Boundary terms in a cluster bound for the ionic Hubbard model on the honeycomb lattice at n = 1/3

Spin-½ electrons move on an infinite two-dimensional lattice with sites A and B in each cell. Each cell's bonds, with the far end's cell offset in brackets, are A–B, B–A(1,0), B–A(0,1). Each site has three bonds.

  H = −Σ_bonds t T_ij + Σ_sites [U d_i + ε n_i],

with T_ij = Σ_σ (c†_iσ c_jσ + h.c.), n_i = n_i↑ + n_i↓ and d_i = n_i↑ n_i↓. Here t = 1 and U = 3; ε = −2 on A; ε = 2 on B. There are n = 1/3 electrons per site, or 2/3 per cell, and e is the ground-state energy per site.

Take the cluster A01 B01 B10 A11, with sites numbered 1 to 4 in that order. Sites are named by position, so B10 is site B of cell (1,0). Which equalities between the means of equivalent operators raise its lower bound on e most, starting from equal weights?

Bounds are rounded outwards (lower ones down, upper ones up). Gaps and percentages come from the printed numbers.

Averaging a ground state over the lattice's symmetries keeps its energy and gives equivalent terms equal means. So if a cluster operator h has the same total coefficient, for each type of term, as one cell of H − μ Σ n_i, then 2e − (2/3)μ = ⟨h⟩, which is at least the lowest level λ of h over all sectors of particle number and Sᶻ. Each bound has its own best μ, and a cluster's means refer to a mixture of the lowest states of h with the right density. The cluster has the bonds 12 24 34. Equal weights give
  h = −(T_12 + T_24 + T_34) + 1.5(d_1 + d_2 + d_3 + d_4) − (n_1 + n_4) + (n_2 + n_3) − μ[0.5(n_1 + n_2 + n_3 + n_4)],
and e ≥ −1.2091 at μ ≈ −3.10. The largest sector has 36 states. Some of the means that should agree are (uncertified)
  d_1 0.008, d_4 0.028;
  n_1 0.367, n_4 0.650;
  n_2 0.233, n_3 0.083;
  T_12 0.566, T_24 0.753, T_34 0.463.

Upper bounds come from trial states. Uncorrelated sites, filled at random so as to minimize just the on-site terms, have energy −2/3. A Hartree–Fock state in a tripled cell (local spins up to 0.31, hardly any net spin, densities that differ by up to 0.33 on equivalent sites) gives e ≤ −0.9664. Separate strips holding 11/12 of the bonds, in matrix-product states of bond dimension 120, give e ≤ −0.9667. A gap is the distance from a lower bound to −0.9667, relative to the energy −2/3 + 0.9667 ≈ 0.3000 gained over the uncorrelated sites.

If operators F and G are equivalent in the lattice, a multiple of F − G may be added to h, and the best one forces ⟨F⟩ = ⟨G⟩. We write X_ij = Σ_σ (c†_iσ c_jσ + h.c.) n_i,−σ and Y_ij = Σ_σ (c†_iσ c_jσ + h.c.)(n_i,−σ − n_j,−σ)². For the five types of operator whose means disagree most, among simple ones on up to three orbitals, imposing just the most violated relation gives
  T_24 − T_34, with mean 0.290: e ≥ −1.1882;
  n_4 − n_1, with mean 0.283: e ≥ −1.1966;
  n_2 − n_3, with mean 0.150: e ≥ −1.1835;
  Y_24 − Y_34, with mean 0.121: e ≥ −1.1910;
  X_41 − X_14, with mean 0.086: e ≥ −1.2061.
Each step below makes such trials and keeps the best, reoptimizing all coefficients. An arrow is a translation, and ~ another symmetry.
step | F | G | their sites | ⟨F⟩, ⟨G⟩ before | both after | lower bound | its rise as a share of the starting gap
1 | n_2 | n_3 | B01 → B10 | 0.233, 0.083 | 0.155 | −1.1835 | 11%
2 | T_34 | T_12 | B10 A11 ~ A01 B01 | 0.658, 0.426 | 0.548 | −1.1557 | 11%
3 | Y_24 | Y_34 | B01 A11 ~ B10 A11 | 0.093, 0.064 | 0.091 | −1.1544 | 0.5%
4 | Y_34 | Y_12 | B10 A11 ~ A01 B01 | 0.091, 0.065 | 0.080 | −1.1536 | 0.3%
5 | X_14 | X_41 | A01 A11 ~ A11 A01 | 0.140, 0.137 | 0.139 | −1.1535 | 0.04%

Steps 3, 4 and 5 bring in operators that h did not contain. Rounded to three decimals, the final certificate, at μ = −3.005, adds to h
  1.572(n_2 − n_3) + 0.43(T_34 − T_12) + 0.341(Y_24 − Y_34) + 0.165(Y_34 − Y_12) + 0.035(X_14 − X_41).
With 0, 1, 2, … electrons the lowest levels are about 0.00, −0.304, −0.303, 0.22, 1.18, 3.68, 6.48, 11.73, 18.02. The proved minimum gives e ≥ [−0.3038 − 3.005 × 2/3]/2 ≥ −1.1536. A separate certificate, not shown, has less rounded coefficients, and its own minimum over all particle numbers gives −1.1535.

Optimizing the weights of H's terms imposes 6 relations and gives −1.1534. Whole families, with S_i the spin at i, P_ij = c†_i↑ c†_i↓ c_j↓ c_j↑ + h.c., S_ij = ½ c†_i σ c_j + h.c. (σ being the Pauli matrices) and R_kij = c†_k↑ c†_k↓ (c_i↓ c_j↑ + c_j↓ c_i↑) + h.c., add next to nothing to that. The trials were of n_i n_j, S_i·S_j, P_ij, X_ij, Y_ij, n_i d_j, d_i d_j, n_k T_ij, S_k·S_ij, R_kij, d_k T_ij, n_k S_i·S_j and d_k S_i·S_j, alone and in combination.

The gap 0.1867 of the best bound splits among the terms of H by the difference of their uncertified means:
term | coefficient per site | mean in the bound | in the best trial state | part of the gap
d_i on A | 1.5 | 0.01523 | 0.01036 | −0.0073
n_i on A | −1 | 0.51615 | 0.55876 | −0.0426
d_i on B | 1.5 | 0.00259 | 0.00185 | −0.0011
n_i on B | 1 | 0.15052 | 0.10790 | −0.0426
T_ij | −1.5 | 0.54295 | 0.35612 | 0.2802
These approximate parts add up to 0.1866.

Result: −1.1534 ≤ e ≤ −0.9667, a gap of 62%. The lower bound comes from optimizing the weights of H's terms, by a separate certificate that is not shown.